Two equal rooms joined by three doors

The hard box 0 < x < 12, 0 < y < 7 has a thin hard wall at x = 6, open for 0 < y < 1, 3 < y < 4 and 5 < y < 7. Bound the lowest levels of the continuum −∇².

Bounds, including those on the lowest level's shift, are rounded outwards (lower ones down, upper ones up). Gaps and the shift come from the printed numbers.

Without the wall, the first levels are 193π²/7056 = 0.2700 and 85π²/1764 = 0.47558. With the doors shut, the first is 85π²/1764 = 0.47558. At energy E, the mode sin qy with q = mπ/7 has κ = √(q² − E), and with unit value at the wall and zero at both ends, its slope drops there by D = 2κ coth 6κ.

Weinstein's method lowers the levels by relaxing ψ = 0 on the wall to the single condition ∫gψ dy = 0. Take g = 3 on (1, 1.25), 4 on (1.25, 2.75), 12 on (2.75, 3), 12 on (4, 4.25), 6 on (4.25, 4.75) and 10 on (4.75, 5), so that G = ∫g sin qy dy = [3 cos(q) + cos(5q/4) + 8 cos(11q/4) − 12 cos(3q) + 12 cos(4q) − 6 cos(17q/4) + 4 cos(19q/4) − 10 cos(5q)]/q. At E = 0.453:

m | κ | D | G | G²/D ≤
1 | 0.501577i | −7.548 | 15.463 | −31.67
2 | 0.5939 | 1.190 | 1.371 | 1.58
3 | 1.166 | 2.332 | −1.017 | 0.45
4 | 1.664 | 3.328 | 3.158 | 3.00
5 | 2.1407 | 4.281 | −6.271 | 9.19
6 | 2.6073 | 5.215 | −1.911 | 0.71
7 | 3.0686 | 6.137 | 5.591 | 5.10
8 | 3.5267 | 7.053 | −3.301 | 1.55
9 | 3.9827 | 7.965 | −4.963 | 3.10
10 | 4.437 | 8.874 | 1.771 | 0.36

The later terms add at most 6.21, for a total of at most −0.42. A negative total means that the constraint removes the one level below E, so λ₁ ≥ 0.453. From above, let ψ solve −∇²ψ = Eψ in each room. Across the doors it is piecewise linear, with 0 at the ends and 1 at 0.5, 6 at 3.5, 5 at 5.5 and 4 at 6. Its transform is F = [4 sin(q/2) − 2 sin(q) − 12 sin(3q) + 24 sin(7q/2) − 12 sin(4q) − 10 sin(5q) + 12 sin(11q/2) + 2 sin(6q)]/q². At E = 0.461:

m | κ | D | F | F²D ≤
1 | 0.50949i | −12.01 | 5.736 | −395.1
2 | 0.5871 | 1.176 | −4.148 | 20.3
3 | 1.1627 | 2.325 | 2.058 | 9.9
4 | 1.662 | 3.324 | −3.202 | 34.1
5 | 2.139 | 4.278 | 4.820 | 99.4
6 | 2.606 | 5.212 | 0.514 | 1.4
7 | 3.0673 | 6.135 | −3.242 | 64.5
8 | 3.5256 | 7.051 | 1.771 | 22.2
9 | 3.9817 | 7.963 | 1.569 | 19.7
10 | 4.4363 | 8.873 | 0.306 | 0.9

The later terms add at most 99.5, for a total of at most −23.2. This has the sign of ∫|∇ψ|² − Eψ², so λ₁ ≤ 0.461. With several functions of each kind the sums become matrices, whose negative eigenvalues count the levels. The first row below starts afresh, with a constant g on each piece of wall and a single hat function in each door, and later rows subdivide these, most finely near the wall's tips. Levels that the first row already fixes to within 0.05% are left out.

functions g, ψ | λ₁ | λ₃ | λ₅ | λ₁'s gap/shift | time
2, 3 | 0.447 to 0.462 | 1.035 to 1.058 | 1.185 to 1.241 | 74% | 0.2 s
10, 8 | 0.4536 to 0.4576 | 1.043 to 1.049 | 1.208 to 1.224 | 20% | 0.2 s
18, 18 | 0.4548 to 0.4560 | 1.044 to 1.047 | 1.213 to 1.218 | 6.0% | 0.3 s
38, 42 | 0.455340 to 0.455422 | 1.045 to 1.046 | 1.215 to 1.216 | 0.41% | 0.6 s

The shift of λ₁ from the shut room is 0.02015 to 0.02024, and the table divides by the first. This shift is also the splitting from the lowest odd state, since that ignores the doors.